Weighted clusters for the spin-1/2 Heisenberg model on an eight-coordinated trigonal net, J = (1, 1, 1)

Spins 1/2 sit on an infinite eight-coordinated trigonal net. Its 3D cell has six sites (A1 to A6), and A6(1,1,−1) is A6 shifted by (1,1,−1) cells. Each cell's 24 bonds form three symmetry classes:
class 1, J₁ = 1: A1–A6, A1–A6(1,1,−1), A2–A4, A2–A4(1,1,−1), A3–A5, A3–A5(1,1,−1) (making chains)
class 2, J₂ = 1: A1–A2, A1–A2(0,1,1), A1–A3, A1–A3(−1,1,0), A2–A3, A2–A3(−1,0,−1), A4–A5, A4–A5(−1,0,−1), A4–A6, A4–A6(0,−1,−1), A5–A6, A5–A6(1,−1,0) (making sheets)
class 3, J₃ = 1: A1–A2(0,1,0), A1–A3(−1,0,0), A2–A3(0,0,−1), A4–A5(−1,0,0), A4–A6(0,0,−1), A5–A6(0,−1,0) (making chains)
H = Σ J Sᵢ·Sⱼ counts each bond once, with ħ = 1. Bound the ground-state energy per site, e.

Bounds are rounded outwards (lower ones down, upper ones up). Unless stated otherwise, gaps and percentages come from the printed numbers.

Let c₁, c₂, c₃ be the means of ⟨S·S⟩ over each class. Then e = c₁ + 2c₂ + c₃. Adding angular momenta shows 2c₁ + 4c₂ + 2c₃ ≥ −5/2 on an eight-arm star. Multiplying by 0.5 gives e ≥ −1.2500.

Any state bounds e from above. These repeat a unit along the given cell vectors, perhaps with commuting or disjoint gates on top, so that interval arithmetic can evaluate them on the infinite lattice.
optimized unit | repeated by | e ≤
six unentangled spins | (1,0,0) (0,1,0) (0,0,1) | −0.625 + 10⁻⁶
six spins with 24 commuting gates exp(−iθSᶻSᶻ), one a bond, in local axes | (1,0,0) (0,1,0) (0,0,1) | −0.7606
one 12-site cluster | (1,1,0) (1,0,−1) (0,1,−1) | −0.7048
one 12-site cluster joined by three 4-site gates | (1,1,0) (1,0,−1) (0,1,−1) | −0.7406

For Anderson's cluster bound, spread one cell's total couplings, 6 for c₁, 12 for c₂ and 6 for c₃, over the matching terms in a cluster, to make an operator W. Averaged over its symmetry copies, ⟨W⟩ = 6e in the ground state, so e ≥ λ/6 for its lowest eigenvalue λ. The weights can be tuned, and other terms added with weights that cancel over equivalent places, since neither changes that average. These are five of 46 clusters tried with tuned weights, each the best trade-off of bound and simplicity in its size range, except IV, picked as a weaker contrast:
I, a square with three of its 22 neighbours: A1, A2, A4, A6, A5, A3, A3(−1,0,0)
II, A1 with six of its eight neighbours and two further sites: A1, A3, A2(0,1,1), A2, A3(−1,1,0), A6, A6(1,1,−1), A5(0,1,0), A4(1,1,0)
III, A1 with its eight neighbours and two further sites: A1, A3, A2(0,1,1), A2, A3(−1,1,0), A2(0,1,0), A3(−1,0,0), A6, A6(1,1,−1), A5(0,1,0), A4(1,1,0)
IV, a class-2 triangle with six of its 18 neighbours and three further sites: A1, A2, A3, A1(0,−1,0), A2(0,0,1), A3(−1,0,0), A4(1,1,−1), A5(1,1,−1), A6(1,1,−1), A4(1,1,0), A5(0,1,−1), A6(1,0,−1)
V, A1 with its eight neighbours and four further sites: A1, A3, A2(0,1,1), A2, A3(−1,1,0), A2(0,1,0), A3(−1,0,0), A6, A6(1,1,−1), A2(0,0,1), A3(0,1,0), A5(0,1,0), A4(1,1,0)

The table has certified lower bounds on e, with the number of free weights in brackets. The gap is from a row's best bound to the best trial state's energy, relative to that energy's magnitude, 0.7606.
cluster | sites | bonds by class | equal weights | tuned weights | added pair terms | added four-site terms | gap | seconds
I | 7 | 3+6+1 | −1.4961 | −1.2759 (7) | −1.2033 (12) | −1.1551 (42) | 52% | 0.2
II | 9 | 2+6+3 | −1.2821 | −1.1007 (3) | −1.0870 (6) | none free | 43% | 0.2
III | 11 | 2+6+5 | −1.2283 | −1.0118 (4) | −0.9211 (11) | −0.9189 (20) | 21% | 0.9
IV | 12 | 6+12+6 | −1.1270 | −1.1270 (1) | none free | −1.1270 (4) | 48% | 0.4
V | 13 | 4+8+7 | −1.2391 | −1.0009 (7) | −0.9163 (20) | not run | 20% | 5
On V, tuned weights close 50% of the gap from −1.2391 and added pair terms 18%. The 11 sites of III beat the 12 of IV by 0.2081.

Number the sites of V from 1 to 13. Each row's terms share its weight evenly.
for | terms | equal weight | mean in a ground state of that W | tuned weight
c₁ | 1–8, 1–9 | 3 | −0.450 | 5.24
c₁ | 10–13, 11–12 | 3 | −0.347 | 0.76
c₂ | 1–2, 1–3 | 3 | −0.019 | 4.65
c₂ | 1–4, 1–5 | 3 | 0.007 | 4.59
c₂ | 2–4, 3–5 | 3 | −0.722 | 2.3
c₂ | 6–11, 7–10 | 3 | −0.580 | 0.46
c₃ | 1–6, 1–7 | 12/7 | −0.113 | 3.68
c₃ | 2–10, 3–11 | 12/7 | −0.133 | 0.15
c₃ | 8–12, 9–13 | 12/7 | −0.163 | 1.61
c₃ | 12–13 | 6/7 | −0.464 | 0.56
Equal weights let c₂ be −0.722 on 2–4 but 0.007 on the equivalent 1–4. Tuning gives these two terms the weights 1.2 and 2.3, and both means become −0.186 in a mixture of the tuned W's lowest states. For total Sᶻ = 1/2, 3/2, 5/2, 7/2, 9/2, W's lowest levels are −6.0056, −6.0056, −6.0056, −5.9524, −5.4998, and no other sector goes below the least of them. With these rounded weights, interval Cholesky factorization proves W ≥ −6.0057, so e ≥ −1.0010. The table's −1.0009 comes from a separate certificate, with the weights tuned to seven decimals.

That optimum still tells apart operators that the lattice makes equivalent. Added terms equalize the sets (a), (b) and (c) in turn, each the best of up to four tried, using seven of the 13 further free weights.
set | added terms | mean just before its turn | weight
(a) | S·S on 1–12, 1–13 | 0.090 | −1.33
(a) | S·S on 2–13, 3–12 | 0.051 | −0.24
(a) | S·S on 6–9, 7–8 | 0.232 | 1.68
(a) | S·S on 8–10, 9–11 | −0.188 | −0.09
(a) | S·S on 10–12, 11–13 | 0.199 | −0.02
(b) | S·S on 6–7 | 0.192 | 0.6
(b) | S·S on 8–13, 9–12 | −0.079 | −0.6
(c) | S·S on 2–8, 3–9 | 0.108 | 0.41
(c) | S·S on 2–9, 3–8 | 0.111 | 0.48
(c) | S·S on 6–12, 7–13 | −0.061 | −0.89
The ten earlier weights are now 5.91, 0.09, 5.36, 4.51, 2.11, 0.02, 5.24, 0.03, 0.6, 0.13. With this rounding, W ≥ −5.5193, so e ≥ −0.9199, a gain of 0.0811. With unrounded weights, the three steps bring 68.5%, 17.0% and 14.5% of the gain. The table's −0.9163 comes from a separate certificate, with all 20 free weights tuned to seven decimals.

The best lower bound is the table's entry for V with added pair terms, whose certificate isn't printed. So −0.9163 ≤ e ≤ −0.7606, which is 0.1356 to 0.2913 below the unentangled state's −0.625.
uncertified mean | optimum of cluster V | best trial state | difference × coefficient in e
c₁ | −0.3407 | −0.3104 | 0.0303
c₂ | −0.1811 | −0.1490 | 0.0642
c₃ | −0.2134 | −0.1522 | 0.0612
The last column adds up to 0.1557, which is cluster V's gap.

Retuning cluster V, without added terms, at other values of J₂ gives these bounds, beside its uncertified means:
J₂ | e ≥ | c₁ | c₂ | c₃
0.25 | −0.7528 | −0.39 | −0.13 | −0.30
0.5 | −0.8264 | −0.37 | −0.16 | −0.30
0.75 | −0.9104 | −0.35 | −0.18 | −0.30
1.25 | −1.0965 | −0.32 | −0.20 | −0.29
1.5 | −1.1965 | −0.30 | −0.20 | −0.28
2 | −1.4061 | −0.28 | −0.21 | −0.27
Used as a trial state at another J₂, the original ground state has energy e + (2c₂)(J₂ − 1), which can't be below that row's bound. Since e ≤ −0.7606, J₂ = 2 gives c₂ ≥ (−1.4061 + 0.7606)/2 ≥ −0.323 and J₂ = 0.25 gives c₂ ≤ (−0.7528 + 0.7606)/(−1.5) ≤ −0.005.